The transverse-field Ising model on a triangulated polyhedron with 8 vertices, at Γ = 3

With Pauli matrices on 8 sites, H = C − Γ Σ Xᵢ and C = Σ J ZᵢZⱼ over 18 bonds:
J = 2 on 1–2, 1–4, 2–3, 2–5, 2–7, 3–4, 4–6, 5–8, 7–8
J = 1 on 2–4, 4–5, 4–7, 5–7
J = −1 on 1–7, 3–5, 5–6, 6–7, 6–8
Bound the lowest energy E₀.

Bounds are rounded outwards (lower ones down, upper ones up), and the values g(b) are rounded down before they are summed. Errors come from the printed bounds.

C is least, −21, in 2 configurations, such as {1,3,5,6,7} down, which frustrates 2–4, 5–7, 6–8. So −21 − 8×3 = −45 ≤ E₀ ≤ −24, the energy with every X = 1. Give each site half of its bonds' energy, of size at most ½Σ|J|. Xᵢ anticommutes with that, so E₀ ≥ −4×√(3² + 2.5²) − 2×√(3² + 4²) − 2×√(3² + 4.5²) ≥ −36.438.

No off-diagonal element is positive, so E₀ ≥ min Hψ/ψ over configurations, for any ψ > 0 (Barta). Take ψ = r^(C/2) with r = 0.865. If flipping site i raises C by 2bᵢ, then Hψ/ψ = Σ g(bᵢ) with g(b) = −b/2 − 3×0.865ᵇ, which is at least −5.314 at b = 9, −4.941 at 8, −4.588 at 7, −4.257 at 6, −3.953 at 5, −3.68 at 4, −3.442 at 3, −3.245 at 2, −3.095 at 1, −3 at 0, −2.969 at −1, −3.01 at −2, −3.136 at −3, −3.359 at −4, −3.695 at −5, −4.162 at −6, −4.78 at −7, −5.572 at −8, −6.566 at −9. The worst configuration at each value of C:
C | configurations | down spins of the worst | Hψ/ψ
−21 | 2 | {1,3,5,6,7} | 2g(7) + 2g(6) + 2g(5) + 2g(3) ≥ −32.48
−15 | 4 | {2,4} | 2g(7) + 3g(5) + 2g(2) + g(−3) ≥ −30.661
−11 | 8 | {1,5,6,7} | g(6) + g(5) + g(4) + 4g(3) + g(−5) ≥ −29.353
−9 | 6 | {1,3,5,6} | g(8) + 2g(5) + 2g(3) + g(1) + g(−1) + g(−6) ≥ −29.957
−7 | 16 | {1,3…7} | g(9) + 2g(4) + g(3) + 2g(1) + g(−1) + g(−7) ≥ −30.055
−5 | 40 | {2,4,6} | g(7) + 2g(5) + g(3) + 2g(0) + 2g(−5) ≥ −29.326
−3 | 26 | {3,5,6} | g(8) + g(5) + 2g(1) + 2g(−1) + g(−3) + g(−4) ≥ −27.517
−1 | 34 | {4} | g(9) + g(5) + 2g(1) + 2g(−2) + g(−3) + g(−7) ≥ −29.393
1 | 34 | {1,5,6} | g(6) + g(3) + 2g(1) + 2g(−1) + g(−5) + g(−6) ≥ −27.684
3 | 22 | {1,2,4,5,7} | g(5) + g(3) + g(1) + g(−1) + g(−2) + g(−3) + g(−4) + g(−5) ≥ −26.659
5 | 24 | {5,7} | g(5) + 2g(2) + g(−1) + g(−3) + 3g(−5) ≥ −27.633
7 | 6 | {1,3,6} | 3g(3) + 2g(−1) + g(−5) + 2g(−8) ≥ −31.103
9 | 8 | {1…5,7} | g(5) + g(1) + 2g(−2) + 2g(−3) + g(−5) + g(−9) ≥ −29.601
11 | 14 | {1…7} | g(3) + 2g(0) + g(−1) + 2g(−3) + 2g(−9) ≥ −31.815
13 | 6 | {1,6} | g(3) + 2g(−1) + g(−3) + 2g(−5) + g(−6) + g(−8) ≥ −29.64
15 | 2 | {1,2,3,4,6} | g(−1) + 2g(−2) + 5g(−5) ≥ −27.464
17 | 2 | {} | g(1) + 3g(−3) + 2g(−4) + 2g(−9) ≥ −32.353
19 | 2 | {6} | g(−1) + 2g(−3) + 2g(−5) + 2g(−6) + g(−9) ≥ −31.521
So Barta's bound is E₀ ≥ −32.48.

The eigenvector certifies −28.86923 ≤ E₀ ≤ −28.86922. It has mean X ≈ 0.69, and weight ≈ 0.34 on the 2 minima of C. Optimized Barta and Rayleigh bounds, with sizes counted after symmetry, and errors from that upper end relative to the 4.86922 that it gains below −24:
  log ψ ∝ C (1 parameter): −32.456 (74%) and −28.403 (9.6%)
  a weight per bond (11 parameters): −30.204 (27%) and −28.649 (4.5%)
  + ZᵢZⱼ at distance 2 (18 parameters): −29.531 (14%) and −28.827 (0.87%)
  + any function of each bᵢ (40 parameters): −29.010 (2.9%) and −28.8630 (0.13%)
Minimizing ⟨H⟩ subject only to ⟨O†O⟩ ≥ 0 needs no enumeration. It gives −29.489 (13%; 60 moments) with O spanned by 1 and single Paulis, −29.489 (13%; 152 moments) with bond ZZ too and −28.882 (0.26%; 917 moments, 0.7 s) with all bond strings.

The two simple lower bounds at other fields, each retuned, with wC shared out among the sites and the rest bounded by C's minimum:
Γ | w | anticommutation ≥ | r | Barta ≥ | E₀ ≤
0.25 | 0.1 | −22.29 | 0.64 | −21.25 | −21.05
1 | 0.35 | −26.14 | 0.754 | −22.99 | −21.84
10 | 1 | −84.71 | 0.9518 | −82.90 | −81.11